Electron capture from He⁺ (n = 2) into V²²⁺ (n = 14)

An electron in ℝ³ has H = −½Δ − 23/r_A − 2/r_B in atomic units, with A and B fixed R apart. In ξ = (r_A+r_B)/R and η = (r_B−r_A)/R, the level 14rπ of VHe²⁴⁺ has axial angular momentum m = 1, no node in ξ and 12 nodes in η, and 15tπ has one more in η (the names are those of the united atom). How close do their energies E come for 18 ≤ R ≤ 28?

Bounds are rounded outwards (lower ones down, upper ones up). Percentages and the tables' bounds on the gap come from the printed numbers.

A's n = 14 parabolic state with n₁ = 0, n₂ = 12 has E ≈ −1.349 − 2/R − 504/(23R²) − 247.9/R³, and B's n = 2 state with n₂ = 0 has E ≈ −1/2 − 23/R + 69/(2R³). To order 1/R these uncertified curves meet at 21/(333/392) = 24.7, and with all their terms at 23.0. Their combinations have 12 + 0 = 12 or 13 nodes in η.

With E = −2p²/R², 2r_Ar_B(H−E) is the sum of X = −∂(ξ²−1)∂ + 1/(ξ²−1) + p²(ξ²−1) − 25Rξ on ξ > 1 and Y = −∂(1−η²)∂ + 1/(1−η²) + p²(1−η²) − 21Rη on |η| < 1. Both levels use X's lowest eigenvalue α, with Y's 13th or 14th β. Those never coincide, so 14rπ and 15tπ can't cross. As α + β grows with p and vanishes at a level, the level is above a trial energy exactly when α + β > 0 there. On Laguerre and Legendre series, X and Y are diagonal plus a sum of squares. Dropping the squares beyond a cut gives exact floors under α and β, and zeroing the coefficients beyond it gives ceilings.
At R = 22.65 and p = 19.8, 14rπ has α ≤ −519.5 and β ≤ 518.9, so α + β ≤ −0.6, and 15tπ has α ≥ −519.6 and β ≥ 520.8, so α + β ≥ 1.2. In Y, 392.0(1−η²) − 475.7η crests at η = −0.61 with the value 536.3, 17.5 above 14rπ's β ≈ 518.8, so the electron has to tunnel from B to A.

At 22.65, cuts at N Laguerre and L Legendre terms give:
N | L | 14rπ | 15tπ | apart by at least | time
3 | 24 | [−3.94, −1.49] | [−3.10, −1.36] | overlap | 20 ms
3 | 27 | [−2.30, −1.52] | [−1.95, −1.44] | overlap | 20 ms
3 | 30 | [−1.66, −1.52] | [−1.59, −1.50] | overlap | 20 ms
4 | 33 | [−1.5389, −1.5315] | [−1.5214, −1.5174] | 0.0101 | 20 ms
4 | 36 | [−1.5332, −1.5326] | [−1.5190, −1.5183] | 0.0136 | 20 ms
5 | 39 | [−1.5328, −1.5327] | [−1.5185, −1.5184] | 0.0142 | 20 ms

From 18 to 28 the two trade places. The last column has each one's probability (uncertified) of being on B's side of the crest in Y's potential.
R | 14rπ | 15tπ | gap ≤ | on B
18 | [−1.78, −1.77] | [−1.62, −1.61] | 0.17 | 0.56, 0.17
21.5 | [−1.584, −1.583] | [−1.545, −1.544] | 0.040 | 0.85, 0.14
22.3 | [−1.546, −1.545] | [−1.528, −1.527] | 0.019 | 0.65, 0.34
22.65 | [−1.53273, −1.53272] | [−1.51844, −1.51843] | 0.0143 | 0.34, 0.64
23 | [−1.524, −1.523] | [−1.506, −1.505] | 0.019 | 0.10, 0.88
23.5 | [−1.515, −1.514] | [−1.486, −1.485] | 0.030 | 0.02, 0.96
28 | [−1.47, −1.46] | [−1.33, −1.32] | 0.15 | <0.01, 0.99

A table says nothing between its rows, but the product RE falls as R grows, by the virial theorem. So on a stretch [x, y] the gap is at least (y × 15tπ's floor at y − x × 14rπ's ceiling at x)/y. For instance,
on [25.7, 28], (25.7×1.48 − 28×1.33)/28 ≥ 0.0284;
on [24.4, 25.7], (24.4×1.502 − 25.7×1.4)/25.7 ≥ 0.0260;
on [23.69, 24.4], (23.69×1.512 − 24.4×1.449)/24.4 ≥ 0.0190;
on [22.692, 22.79], (22.692×1.5314 − 22.79×1.5137)/22.79 ≥ 0.0111;
on [22.6, 22.692], (22.6×1.5343 − 22.692×1.5171)/22.692 ≥ 0.0109;
on [22.502, 22.6], (22.502×1.5376 − 22.6×1.52)/22.6 ≥ 0.0109;
on [19.2, 20.4], (19.2×1.711 − 20.4×1.568)/20.4 ≥ 0.0423;
on [18, 19.2], (18×1.77 − 19.2×1.6)/19.2 ≥ 0.0593.
17 stretches prove a gap of at least 0.0100, 27 stretches (0.8 s) prove 0.0130, and 64 stretches (2.0 s) prove 0.0141. So the least gap is in [0.0141, 0.0143], which fixes it to 1.4%; its top end is 2.9% of He⁺'s n = 2 binding energy.

The slopes of the two series differ by 21/R² − 43.8/R³ − 847/R⁴ = 0.0338 at R = 22.7. With that, Landau–Zener theory (no bound) gives even odds of capture in one passage at the radial speed π(0.0143)²/(2 ln 2 × 0.0338) = 0.014.